A particle in a polyomino of 21 squares

· · · · A · ·
· · · · B C ·
· D E F G H I
· J K L M N O
P Q R S T U ·

A to U are unit squares. Bound the lowest eigenvalue λ of the continuum −∇² in the lettered region, with ψ = 0 on its walls. How much does λ rise when one square is removed?

Bounds, including those on each rise, are rounded outwards (lower ones down, upper ones up). Gaps and rises come from the printed bounds.

Enlarging the region lowers λ, so the enclosing 7×5 box gives λ ≥ π²(1/49 + 1/25) ≥ 0.5962. Rounding it into a disc of the same area 21 also lowers it (Faber–Krahn), so λ ≥ 2.4048²π/21 ≥ 0.8651. Along a wall-to-wall chord of length ℓ, the kinetic energy is at least π²/ℓ² per unit probability. Summed over the axis-parallel chords through a point, 1/ℓ² is 1/36 + 1/25 = 61/900 in G, M and T; 1/36 + 1/16 = 13/144 in H, N and U; 1/36 + 1/9 = 5/36 in D, E, F, J, K, L, Q, R and S; 1/36 + 1/4 = 5/18 in I and O; 1/25 + 1/4 = 29/100 in B; 1/16 + 1/4 = 5/16 in C; and no less in A and P. So λ ≥ 61π²/900 ≥ 0.6689.

The inscribed 5×3 rectangle DEFGHJKLMNQRSTU gives λ ≤ 34π²/225 ≤ 1.492. A better trial state mixes the normalized ground states of three rectangles, each extended by zero: u₁ on DEFGHJKLMNQRSTU (5×3, level 1.492), u₂ on DEFGHIJKLMNO (6×2, level 2.742) and u₃ on BCGHMNTU (2×4, level 3.085). Where they overlap, (∫uᵢuⱼ, ∫∇uᵢ·∇uⱼ) is (0.770, 1.06) for u₁u₂; (0.406, 0.411) for u₁u₃; (0.526, 0.470) for u₂u₃. These are rounded to the safe side, and ψ = 10u₁ + u₂ + u₃ has ∫ψ² ≥ 126.572 and ∫|∇ψ|² ≤ 185.387, so λ ≤ 1.465.

Hersch's method gives each shared edge its own number p, and adds p∫ψ² over that edge to the energy on one side and −p∫ψ² on the other, which changes nothing in total. Each square then separates into intervals with these Robin coefficients at their ends (∞ at walls), and λ is at least the lowest square's level. The table gives each interval's two coefficients and its ground state, with rounded constants and coordinates measured within the square, and adds up the exact levels, each rounded down.

square | x ends: ground state | y ends: ground state | level ≥
A | (∞, ∞): sin(πx) | (−2.95, ∞): sinh(2.93(1−y)) | 9.869 − 8.605 = 1.264
B | (∞, 0.33): sin(1.76x) | (−1.42, 2.95): sinh(1.35(1−y) + 0.49) | 3.085 − 1.825 = 1.260
C | (−0.33, ∞): sin(1.33(1−x)) | (−1.16, ∞): sinh(0.704(1−y)) | 1.761 − 0.496 = 1.265
D | (∞, −0.95): sin(0.385x) | (−0.6, ∞): sin(1.05(1−y)) | 0.148 + 1.108 = 1.256
E | (0.95, −0.38): sin(0.419x + 0.42) | (−0.61, ∞): sin(1.04(1−y)) | 0.175 + 1.082 = 1.257
F | (0.38, −0.47): cosh(0.526x + 0.91) | (−0.43, ∞): sin(1.24(1−y)) | −0.277 + 1.527 = 1.250
G | (0.47, 0.25): cos(0.818x − 0.52) | (−0.25, 1.42): sin(0.761(1−y) + 0.49) | 0.669 + 0.579 = 1.248
H | (−0.25, 1.36): sin(0.746(1−x) + 0.50) | (−0.09, 1.16): cos(0.838y + 0.11) | 0.556 + 0.702 = 1.258
I | (−1.36, ∞): sinh(1.08(1−x)) | (−0.03, ∞): sin(1.55(1−y)) | −1.161 + 2.407 = 1.246
J | (∞, −0.89): sin(0.568x) | (0.42, 0.6): cos(0.966y − 0.41) | 0.322 + 0.933 = 1.255
K | (0.89, −0.38): sin(0.383x + 0.41) | (0.62, 0.61): cos(1.06y − 0.53) | 0.146 + 1.113 = 1.259
L | (0.38, −0.07): cos(0.506x − 0.64) | (0.66, 0.43): cos(0.994y − 0.59) | 0.256 + 0.988 = 1.244
M | (0.07, 0.38): cos(0.643x − 0.11) | (0.7, 0.25): cos(0.918y − 0.65) | 0.412 + 0.842 = 1.254
N | (−0.38, 1.39): sin(0.599(1−x) + 0.41) | (1.07, 0.09): cos(0.943y − 0.85) | 0.358 + 0.889 = 1.247
O | (−1.39, ∞): sinh(1.12(1−x)) | (∞, 0.03): sin(1.59y) | −1.266 + 2.527 = 1.261
P | (∞, −2.95): sinh(2.93x) | (∞, ∞): sin(πy) | −8.605 + 9.869 = 1.264
Q | (2.95, −0.87): sinh(0.538x + 0.18) | (∞, −0.42): sin(1.25y) | −0.290 + 1.551 = 1.261
R | (0.87, −0.34): sin(0.446x + 0.47) | (∞, −0.62): sin(1.03y) | 0.198 + 1.057 = 1.255
S | (0.34, −0.01): cos(0.542x − 0.56) | (∞, −0.66): sin(0.976y) | 0.293 + 0.953 = 1.246
T | (0.01, 0.45): cos(0.633x − 0.016) | (∞, −0.7): sin(0.921y) | 0.401 + 0.847 = 1.248
U | (−0.45, ∞): sin(1.22(1−x)) | (∞, −1.07): sinh(0.461y) | 1.479 − 0.213 = 1.266

Hence λ ≥ 1.244, set by L. Subdividing tightens this. Each row below uses the optimal p on its grid for the lower bound, and Rayleigh–Ritz with piecewise biquadratic functions for the upper one. Graded parts grow as 1:3:5:… from both ends.

parts per side | numbers p | functions | lower | upper | gap/upper | time
1 | 30 | 61 | 1.252 | 1.322 | 5.3% | 8 ms
2 equal | 144 | 289 | 1.279 | 1.315 | 2.7% | 20 ms
4 equal | 624 | 1249 | 1.295 | 1.312 | 1.3% | 60 ms
8 equal | 2592 | 5185 | 1.3036 | 1.3105 | 0.53% | 0.2 s
8 graded | 2592 | 5185 | 1.3062 | 1.3099 | 0.28% | 0.2 s
16 graded | 10560 | 21121 | 1.3087 | 1.3098 | 0.084% | 1.1 s

The certificate's 1.244 closes 85% of the gap between Faber–Krahn's 0.8651 and the upper bound 1.3098.

Removing a square can only raise λ. The same method encloses the new level, here for seven of the squares, favouring the well-occupied ones, beside the (uncertified) probability that each held before. Rises are measured from [1.3087, 1.3098].

removed | probability | lower | upper | rise
E | 3.0% | 1.525 | 1.530 | 16% to 17%
F | 6.6% | 1.950 | 1.957 | 48% to 50%
G | 11% | 1.885 | 1.888 | 43% to 45%
K | 9.1% | 1.620 | 1.625 | 23% to 25%
L | 18% | 2.161 | 2.168 | 64% to 66%
M | 19% | 2.125 | 2.128 | 62% to 63%
S | 5.3% | 1.762 | 1.768 | 34% to 36%